Three different atoms in a one-dimensional trap

Atoms A, B and C of masses 3, 1 and 6 move on a continuous line, each in a harmonic trap with ħ = ω = 1. Pairs repel by gδ(x − x′), with g(AB) = 5, g(AC) = 5 and g(BC) = 3. E is the lowest level of even parity of the internal motion, without the centre of mass's ½.

Bounds are rounded outwards (lower ones down, upper ones up). Gaps come from the printed numbers.

In mass-scaled coordinates this is a plane oscillator, where a pair of reduced mass μ makes a δ line of strength γ = g√μ: 5√(3/4) = 4.3301 for AB, 5√2 = 7.0711 for AC and 3√(6/7) = 2.7775 for BC. Each ordering fills a wedge of angle φ, with cos²φ = (3/4) × 2/3² = 1/6 (65.91°) for BAC, cos²φ = (3/4) × (6/7)/1² = 9/14 (36.70°) for ABC and cos²φ = 2 × (6/7)/6² = 1/21 (77.40°) for ACB. Free levels are 1, 3, 3, 3, 5, 5, 5, 5, …, and hard cores on all three pairs give 1 + 180°/77.40° in ACB, so 1 ≤ E ≤ 3.326.

In the free state with (0, 0) quanta along and across AB, √π V = 4.3301 + 7.0711 + 2.7775 ≈ 14.179, so first order estimates 1 + 14.179/√π = 9.000, beyond even the hard-core value.

Weinstein weakens each line by letting it act on only n Hermite modes. With G their free resolvent, each negative eigenvalue of 1/γ + G(ε) is a level lifted above ε. Take ε = 2.36 and the mode exp(−x²/2), which leaves 1.86 for the motion across. On one line G = Γ(−0.68)/2Γ(−0.18) = 0.3239. Between lines √π G = Σⱼ C(2j, j) 4⁻ʲ cos²ʲφ/(2j + 1 − ε):
AB and AC: −1/1.36 + (1/12)/0.64 + (1/96)/2.64 + (5/3456)/4.64 + 0.000211/6.64 + …, so the whole series gives G = −0.3390
AB and BC: −1/1.36 + (9/28)/0.64 + (243/1568)/2.64 + 0.0830/4.64 + 0.0467/6.64 + …, so G = −0.0808
AC and BC: −1/1.36 + (1/42)/0.64 + (1/1176)/2.64 + 3.37×10⁻⁵/4.64 + 1.41×10⁻⁶/6.64 + …, so G = −0.3937.
On AB, AC and BC, 1/γ + G = [[0.2309 + 0.3239, −0.3390, −0.0808], [−0.3390, 0.1414 + 0.3239, −0.3937], [−0.0808, −0.3937, 0.3600 + 0.3239]], with eigenvalues −0.018, 0.684 and 1.04. Of one free level under 2.36, none can stay, so E ≥ 2.36. At 2.41, [[0.609, −0.318, −0.041], [−0.318, 0.520, −0.377], [−0.041, −0.377, 0.738]] lifts zero of one, too few.

Rayleigh–Ritz with polynomials in each wedge's polar coordinates gives upper bounds. Gaps are relative to the shift from 1, about 1.98.
n | trial functions | lower | upper | gap | time
1 | 7 | 2.36 | 3.30 | 47% | 0.11 s
2 | 19 | 2.941 | 2.985 | 2.2% | 0.13 s
4 | 61 | 2.9748 | 2.9796 | 0.24% | 0.15 s
8 | 127 | 2.97853 | 2.97951 | 0.049% | 0.24 s
16 | 271 | 2.97925 | 2.97951 | 0.013% | 0.48 s
32 | 433 | 2.979434 | 2.979508 | 0.0037% | 1.3 s
So 2.979434 ≤ E ≤ 2.979508. Eight modes give 2.452 without AB (whose trial ⟨V⟩ is 0.046), 2.058 without AC (whose trial ⟨V⟩ is 0.126) and 2.399 without BC (whose trial ⟨V⟩ is 0.178).

The same methods enclose the other low levels of this symmetry.
level | free | bounds (lower at n = 8) | all cores hard
second | 3 | [3.474344, 3.474439] | 1 + 180°/65.91° ≈ 3.731 in BAC
third | 3 | [4.73469, 4.73540] | 3 + 180°/77.40° ≈ 5.326 in ACB
fourth | 3 | [4.9238, 4.9270] | 1 + 360°/77.40° ≈ 5.651 in ACB
fifth | 5 | [5.42757, 5.42782] | 3 + 180°/65.91° ≈ 5.731 in BAC
sixth | 5 | [5.552514, 5.552571] | 1 + 180°/36.70° ≈ 5.905 in ABC

Scaling all couplings:
g(AB), g(AC), g(BC) | lower at n = 16 | upper
0.5, 0.5, 0.3 | 1.636027 | 1.636114
2.5, 2.5, 1.5 | 2.65013 | 2.65054
10, 10, 6 | 3.15454 | 3.15468
50, 50, 30 | 3.291566 | 3.291618